24 spin-polarized electrons on Haldane's sphere at 2l = 45 with V₁ repulsion

N = 24 spin-polarized electrons share the 46 orbitals of one Landau level on a sphere, a finite shell with l = 45/2. That is the value 2l = 2 N − 3 of the Moore–Read ν = 1/2 state. With n_m the number of pairs of angular momentum 2l − m (m odd), and Haldane's pseudopotentials V_m as coefficients,
H = n₁.
Bound the ground-state energy E.

Bounds are rounded outwards (lower ones down, upper ones up), and the certificate's constant down. Gaps come from the printed numbers, and the shares of the excess are rounded to sum to 100%.

The 23 numbers n_m ≥ 0 sum to 276. Spread evenly over the pair states they give 23.73, the mean energy of all 7.9×10¹² states. The occupations 0111100000011111111000000001111111100000011110 of the L_z orbitals give E ≤ 15.88. An unrestricted determinant (0.6 s) gives E ≤ 14.84. Gaps to the best upper bound are given as shares of the 8.89 gained below that mean.

Minimizing ⟨H⟩ over mean n_m, under conditions that every state obeys, bounds E from below. The rank-k density multipole has the square G_k = 24 + 2 Σ R_k(m) n_m ≥ 0, where the 6j symbol in R_k(m) = 46(−1)^m{45/2 45/2 45−m; 45/2 45/2 k} makes it a polynomial in x = (45 − m)(46 − m)/1057.5 − 1: R₁ = x, R₂ = (2115 x² + 2 x − 705)/1408. The 22 holes form h_m = n_m − (1/23) w_m ≥ 0 pairs in a channel of w_m states, so n₁ ≥ 89/23, n₃ ≥ 85/23, n₅ ≥ 81/23 and so on.
The G_k with k ≤ 6 leave the bound at the trivial 0.
With G₁, …, G₈ alone, the minimum 1.55 has n₁ ≈ 1.55, n₃ ≈ 63.41, n₉ ≈ 20.43, n₁₁ ≈ 70.25, n₂₁ ≈ 58.42, n₂₃ ≈ 21.66, n₃₃ ≈ 7.50 and n₃₅ ≈ 32.79, where R₇ ≈ −0.438, 0.079, −0.267, −0.252, −0.055, −0.258, 0.397, 0.387 and G₁ = G₂ = G₃ = G₄ = G₅ = G₆ = G₇ = 0. Dually, with rounded multipliers, every V_m ≥ 0.1426 + 0.4188 R₁ + 0.6199 R₂ + 0.6971 R₃ + 0.6256 R₄ + 0.4606 R₅ + 0.2479 R₆ + 0.0838 R₇, and Σ R_k n_m ≥ −12, so E ≥ 276·0.1426 − 12·3.1537 ≥ 1.51.
Each row gives the bound, and the multipole that its minimum violates most, both from unrounded n_m.
conditions | E ≥ | gap | worst multipole | time
G_k, k ≤ 6 | 0.00 | 167% | G₁₅ = −90 | 4 ms
G_k, k ≤ 8 | 1.55 | 149% | G₁₇ = −36 | 6 ms
G_k, k ≤ 10 | 1.55 | 149% | G₁₇ = −36 | 7 ms
G_k, k ≤ 12 | 1.69 | 148% | G₁₅ = −30 | 8 ms
G_k, k ≤ 16 | 2.81 | 135% | G₁₇ = −56 | 20 ms
G_k, k ≤ 20 | 4.20 | 120% | G₂₃ = −20 | 80 ms
G_k, k ≤ 28 | 4.22 | 119% | G₃₃ = −20 | 0.2 s
G_k, k ≤ 45 | 4.23 | 119% | all ≥ 0 | 0.3 s
all G_k, holes | 4.24 | 119% | all ≥ 0 | 0.7 s

A rounded certificate for the full linear program subtracts
0.21362 G₁ + 0.28164 G₂ + 0.27243 G₃ + 0.20715 G₄ + 0.12202 G₅ + 0.05019 G₆ + 0.01073 G₇ + 0.00468 G₁₂ + 0.02161 G₁₃ + 0.05345 G₁₄ + 0.08725 G₁₅ + 0.10446 G₁₆ + 0.09882 G₁₇ + 0.07411 G₁₈ + 0.03992 G₁₉ + 0.01161 G₂₀ + 0.0006 G₂₃ + 0.00068 G₃₀ + 0.00062 G₃₃ + 0.00533 h₁₉ + 0.00026 h₃₅ + 0.0002 h₃₇
from H, leaving the constant −39.72150 and pair energies ≥ 0.15927. So E ≥ 276·0.15927 − 39.72150 ≥ 4.23. The best trial state's excess of 10.61 over that sits, by unrounded values, in G₄ (14%), G₃ (13%), G₅ (11%), G₁₆ (9%), G₁₅ (8%) and G₁₇ (8%), with the other 37% in smaller terms. The unrounded certificate, which isn't printed, proves the stronger 4.24.

For cubic O, O†O + OO† has no three-body part, so it constrains the n_m too. Its positivity for O = a†a†a† (T1: 63 blocks up to 8×8, 0.3 s) gives 7.44 (gap 83%). Adding O = a†a†a (T2: 67 blocks up to 23×23, 1 s) gives 10.17 (gap 53%). In all, 10.17 ≤ E ≤ 14.84, with the lower bound from the run with T2, whose own certificate isn't printed.

The mean n_m for m ≤ 19 at each optimum, and the structure factor from all the unrounded n_m (uncertified):
m | x | spread evenly | linear program | + T1, T2 | best trial
1 | 0.87 | 23.73 | 4.24 | 10.18 | 14.83
3 | 0.71 | 22.67 | 50.84 | 36.13 | 28.64
5 | 0.55 | 21.60 | 15.19 | 21.37 | 23.17
7 | 0.40 | 20.53 | 4.07 | 14.28 | 16.69
9 | 0.26 | 19.47 | 25.65 | 17.85 | 18.04
11 | 0.13 | 18.40 | 17.31 | 23.17 | 20.94
13 | −0.001 | 17.33 | 32.51 | 20.20 | 20.51
15 | −0.12 | 16.27 | 11.76 | 17.30 | 17.33
17 | −0.23 | 15.20 | 22.04 | 13.46 | 13.96
19 | −0.34 | 14.13 | 2.30 | 12.40 | 12.37
G_k/24 for k = 1, …, 12, linear program: 0, 0, 0, 0, 0, 0, 0, 3.68, 1.64, 1.53, 1.42, 0.
+ T1, T2: 0.00, 0.03, 0.07, 0.14, 0.24, 0.40, 0.76, 1.82, 1.48, 0.98, 0.71, 0.54.
Best trial: 0.04, 0.11, 0.21, 0.31, 0.41, 0.51, 0.66, 1.41, 0.99, 0.65, 0.63, 0.59.

Adding ⟨H⟩ ≤ 14.84 and extremizing each quantity proves that every ground state has 21.62 ≤ ⟨n₃⟩ ≤ 37.34, 4.32 ≤ ⟨G₈⟩ ≤ 65.91 and G₁ ≤ 24.7. As L(L + 1) = 528.75 G₁, its angular momentum is L ≤ 113, out of a possible 264.